Bounds on the spin states of two spin-1 ions joined by two ligands at 100°

The cluster has eight orbitals and 12 electrons, with model parameters in eV:
- ions A and B: orbitals d₁ and d₂ at ε = −3.8; U = 4, J = 0.6
- ligands L and M: orbitals x and y at ε = −6; U = 3, J = 0.6
Each atom has Σ εᵢnᵢ + U Σ nᵢ↑nᵢ↓, plus Kanamori's (U − 5J/2)nᵢnⱼ − 2J Sᵢ·Sⱼ + J(c†ᵢ↑c†ᵢ↓cⱼ↓cⱼ↑ + h.c.) for each pair of its orbitals. The hopping −t Σσ (c†ᵢσ cⱼσ + h.c.) has t = 0.77 for A(d₁)–L(x) and A(d₁)–M(x); t = −0.77 for B(d₁)–L(x) and B(d₁)–M(x); t = 0.64 for A(d₁)–L(y), B(d₁)–L(y), A(d₁)–M(y) and B(d₁)–M(y); t = 0.1 for A(d₁)–B(d₁).

E(S) is this finite model's lowest energy with total spin S, measured from −34.8 eV, the rounded minimum without hopping. Which spin is lowest, and how much of the Hilbert space does a proof need?

Bounds are rounded outwards (lower ones down, upper ones up, after a tiny safety margin that can shift even round values). Unless stated otherwise, differences and percentages come from the printed numbers.

Write n(s) for an atom with n electrons and spin s. The atomic multiplets used below are
- A and B: 1(1/2) at −3.8; 2(1) at −5.4; 2(0) at −4.2; 3(1/2) at −2.4
- L and M: 2(1) at −10.8; 2(0) at −9.6 and −8.4; 3(1/2) at −12; 4(0) at −12

Sort the states of spin S into classes by the multiplet on each atom, merging classes that differ by a symmetry of the bond pattern. If a state's parts have lengths xₖ, then ⟨H⟩ ≥ Σ fₖxₖ² − 2Σ τₖₗxₖxₗ, where fₖ is class k's atomic energy and τₖₗ, for l < k, is the norm of the hopping between two classes. So this comparison matrix's lowest eigenvalue bounds E(S) from below. H also conserves the parity of the electron count in each of {A(d₁), L(x), L(y), M(x), M(y), B(d₁)}, A(d₂) and B(d₂), so each parity sector can have its own matrix, and E(S) is at least the least of their bounds. Numerically a lowest state lies in (even, odd, odd) for S = 0, 1 and 2. There the matrix has nine classes for S = 0, nine classes for S = 1 and four classes for S = 2. Hopping within a class lowers f by the amount shown.

class | A L M B | f | τ to earlier rows, S = 0 | τ to earlier rows, S = 1 | τ to earlier rows, S = 2 | x² at the bound, S = 0 | true weight
1 | 2(1) 4(0) 4(0) 2(1) | 0 | – | – | – | 0.613 | 0.742
2 | 2(1) 4(0) 4(0) 2(0) | 1.2 | no such state | – | no such state | – | –
3 | 2(0) 4(0) 4(0) 2(0) | 2.4 | – | no such state | no such state | 0.006 | 0.00004
4 | 3(1/2) 4(0) 3(1/2) 2(1) | 3 | 2.00 to 1, 0.0500 within | 2.00 to 1, 1.42 to 2, 0.100 within | 2.00 to 1, 0.100 within | 0.288 | 0.237
5 | 3(1/2) 4(0) 3(1/2) 2(0) | 4.2 | 2.00 to 3, 0.0866 to 4, 0.0500 within | 1.42 to 2, 0.0866 to 4, 0.0500 within | no such state | 0.020 | 0.001
6 | 3(1/2) 4(0) 4(0) 1(1/2) | 4.6 | 0.173 to 1, 0.100 to 3, 1.73 to 4, 1.00 to 5 | 0.141 to 1, 0.141 to 2, 1.73 to 4, 1.00 to 5 | no such state | 0.041 | 0.005
7 | 3(1/2) 3(1/2) 3(1/2) 3(1/2) | 6 | 1.45 to 4, 1.45 to 5 | 1.49 to 4, 1.24 to 5 | 1.54 to 4 | 0.017 | 0.010
8 | 3(1/2) 4(0) 2(1) 3(1/2) | 7.2 | 0.708 to 4, 1.23 to 5 | 1.23 to 4, 1.00 to 5 | 1.42 to 4 | 0.004 | 0.001
9 | 3(1/2) 4(0) 2(0) 3(1/2) | 8.4 | 1.23 to 4, 0.708 to 5 | 1.23 to 4, 0.708 to 5 | no such state | 0.006 | 0.004
10 | 3(1/2) 4(0) 2(0) 3(1/2) | 9.6 | 1.23 to 4, 0.708 to 5 | 1.23 to 4, 0.708 to 5 | no such state | 0.005 | 0.0003

With their entries unrounded, the matrices' lowest eigenvalues are at least −1.4178, −1.8270 and −1.1522. Next, keep all states below a cut in f. Alone they give an upper bound. Keeping their coupling to the rest, whose own block is replaced by floors from its comparison matrix, gives a lower bound. For S = 0 the cuts keep 1, 5, 82 and 190 of 336 states. The last row is a verified diagonalization, and the others took 1.3 s in all.

method | E(0) | E(1) | E(2)
classes by charge alone | ≥ −2.5031 | ≥ −2.0925 | ≥ −1.2502
classes by multiplet | ≥ −1.8063 | ≥ −2.4317 | ≥ −1.2502
classes by multiplet and parity | ≥ −1.4178 | ≥ −1.8270 | ≥ −1.1522
cut at 1 eV | [−1.418, 0.001] | [−1.827, 0.001] | [−1.153, 0.001]
cut at 3 eV | [−1.418, 0.001] | [−1.827, 0.001] | [−1.153, 0.001]
cut at 6 eV | [−1.141, −1.025] | [−1.131, −1.016] | [−1.110, −0.998]
cut at 10 eV | [−1.1408, −1.1407] | [−1.1309, −1.1308] | [−1.1099, −1.1098]
all states | [−1.14073, −1.14072] | [−1.13084, −1.13083] | [−1.10982, −1.10981]

For S = 0 the multiplet bound in the sector shown misses the last row's upper end by 0.27708 eV, or 24% of |E(0)|, which measures the gain from hopping. Making the true state's couplings between classes all negative accounts for 0.2% of the unrounded slack; that part is interference around loops of classes. Finer classes needn't help: for S = 1, splitting the charge classes by multiplet lowers the bound. The ground state is a singlet, and the triplet is 9.88 to 9.90 meV higher. Given its upper bound, the rows down to the cut at 6 eV already exclude the other spins shown. Comparing the bounds by multiplet and parity with each other would wrongly favour S = 1. Successive intervals from S = 0 are in the ratio 1 : 2.13, where a Heisenberg coupling gives 1 : 2 and pure double exchange gives equal ones.

With every hopping scaled, the bound by multiplet and parity and a numerical eigenvector give these brackets.

factor | E(0) | E(1) | E(2) | width/|E(0)|
0.25 | [−0.0858, −0.0830] | [−0.0891, −0.0827] | [−0.08309, −0.08217] | 3.4%
0.5 | [−0.350, −0.320] | [−0.402, −0.318] | [−0.3222, −0.3151] | 9.4%
1.5 | [−3.074, −2.247] | [−4.007, −2.223] | [−2.262, −2.163] | 37%
2 | [−5.797, −4.400] | [−6.813, −3.987] | [−3.513, −3.351] | 32%